The one-dimensional exponential model of [He–He–H]⁺

Four electrons on a continuous line repel by w(r) = exp(−r/2), in atomic units. Fixed nuclei of charges 2, 2 and 1 at x = −3, 0 and 3 attract each with v(x) = −2 exp(−|x + 3|/2) − 2 exp(−|x|/2) − exp(−|x − 3|/2). E is the lowest singlet, and E′ the lowest triplet. Nuclear repulsion is not included.

Bounds, including those on v, orbital energies and Onsager's cost, are rounded outwards (lower ones down, upper ones up). Gaps and the percentage recovered come from the printed numbers.

Cutting the line at ±12 with Neumann conditions can only lower E, and v ≥ −0.028 outside. With one, two, three or four electrons out there, their repulsion dropped and the rest bounded as below, the energy is at least −4.793 − 0.028 = −4.821, −3.709 − 2 × 0.028 = −3.765, −2.091 − 3 × 0.028 = −2.175 or −4 × 0.028 = −0.112. So a lower bound for |x| < 12 holds on the whole line, up to −4.821.

At the nuclei, v(−3) = −2 − 2 exp(−1.5) − exp(−3) = −2.496, v(0) = −2 exp(−1.5) − 2 − exp(−1.5) = −2.669 and v(3) = −2 exp(−3) − 2 exp(−1.5) − 1 = −1.546. Inside the cuts, orbitals 1 to 6 have energies of at least −2.091, −1.787, −1.303, −0.993, −0.649, −0.385. Dropping w gives E ≥ −2 × 2.091 − 2 × 1.787 = −7.756.

Onsager: w is positive definite, so the four electrons with countercharges 1.3, 1.4 and 0.6 at −3, 0 and 3 have energy ≥ 0, self-terms included. In place of their repulsion, v becomes −0.7 exp(−|x + 3|/2) − 0.6 exp(−|x|/2) − 0.4 exp(−|x − 3|/2), at a cost of ½(4 + 1.3² + 1.4² + 0.6²)w(0) + 2.66w(3) + 0.78w(6) ≤ 4.638. The new levels inside the cuts give E ≥ −2 × 0.640 − 2 × 0.454 − 4.638 = −6.826, recovering 42% of w's effect (about 2.23).

A preliminary trial state gives E ≤ −5.52. Bazley's inequality w ≥ P[P(w + c)⁻¹P]⁻¹P − c holds for any projection P and shift c > 0. If P keeps the orbital products with energy under the cutoff −5.52 + 6c, all others stay at or above −5.52, and a finite matrix gives the bound. Projected singly, the pairs in the orbitals (1,1,2,2), even or odd under exchange, would trade means for harmonic means:
pair | number | ⟨w⟩ | 1/⟨1/(w + 0.02)⟩ − 0.02
(1,1) even | 1 | 0.564 | 0.438
(1,2) odd | 3 | 0.441 − 0.147 ≈ 0.294 | 0.230
(1,2) even | 1 | 0.441 + 0.147 ≈ 0.588 | 0.456
(2,2) even | 1 | 0.480 | 0.281
First order is about −7.756 + 0.564 + 3 × 0.294 + 0.588 + 0.480 ≈ −5.242. The cutoff −5.4 keeps 48 singlets and gives −5.560. The best trial state's main configurations in the first eight orbitals have these uncertified weights.
orbitals | energy | in that matrix's lowest state | in the best trial state
(1,1,2,2) | −2 × 2.091 − 2 × 1.787 = −7.756 | 0.5699 | 0.5601
(1,1,2,4) | −2 × 2.091 − 1.787 − 0.993 = −6.962 | 0.1589 | 0.1631
(1,2,2,3) | −2.091 − 2 × 1.787 − 1.303 = −6.968 | 0.1450 | 0.1362
(1,1,2,3) | −2 × 2.091 − 1.787 − 1.303 = −7.272 | 0.0865 | 0.0950
(1,1,3,3) | −2 × 2.091 − 2 × 1.303 = −6.788 | 0.0091 | 0.0098
(1,2,3,4) | −2.091 − 1.787 − 1.303 − 0.993 = −6.174 | 0.0067 | 0.0057
(1,1,2,6) | −2 × 2.091 − 1.787 − 0.385 = −6.354 | 0.0052 | 0.0055
all others | – | 0.0187 | 0.0246

Rayleigh–Ritz with walls at ±12 gives upper bounds, and gaps are relative to w's effect, 2.23.
c | cutoff | Neumann states | lower | upper | gap | time
0.02 | −5.4 | 48 | −5.560 | −5.520 | 1.8% | 50 ms
0.15 | −4.62 | 137 | −5.539 | −5.524 | 0.67% | 80 ms
0.3 | −3.72 | 375 | −5.5331 | −5.5261 | 0.31% | 0.15 s
0.5 | −2.52 | 1104 | −5.5302 | −5.5267 | 0.16% | 0.71 s
So −5.5302 ≤ E ≤ −5.5267. The trial state has ⟨Σw⟩ ≈ 1.88 and largest natural occupations 1.981, 1.907, 0.091, 0.017, with 1.786, 1.579 and 0.635 electrons nearest to x = −3, 0 and 3.

The same method encloses the other state.
state | bound without w (inside the cuts) | main orbitals and weight | lower | upper | minus E
lowest triplet | −7.272 | (1,1,2,3), 56% | −5.3896 | −5.3867 | [0.1371, 0.1435]

Moving the three nuclei gives:
spacings | nuclear repulsion | that plus E | E′ − E
2, 2 | 6w(2) + 2w(4) = 2.4779 | [−4.0270, −4.0227] | [0.2547, 0.2668]
2.5, 2.5 | 6w(2.5) + 2w(5) = 1.8832 | [−4.0939, −4.0866] | [0.1845, 0.1984]
3, 3 | 6w(3) + 2w(6) = 1.43836 | [−4.0919, −4.0883] | [0.1371, 0.1435]
3.5, 3.5 | 6w(3.5) + 2w(7) = 1.1030 | [−4.0706, −4.0638] | [0.1011, 0.1134]
4.5, 4.5 | 6w(4.5) + 2w(9) = 0.6546 | [−4.0125, −4.0048] | [0.0665, 0.0840]
So along this path the total has a local minimum between (2, 2) and (3.5, 3.5).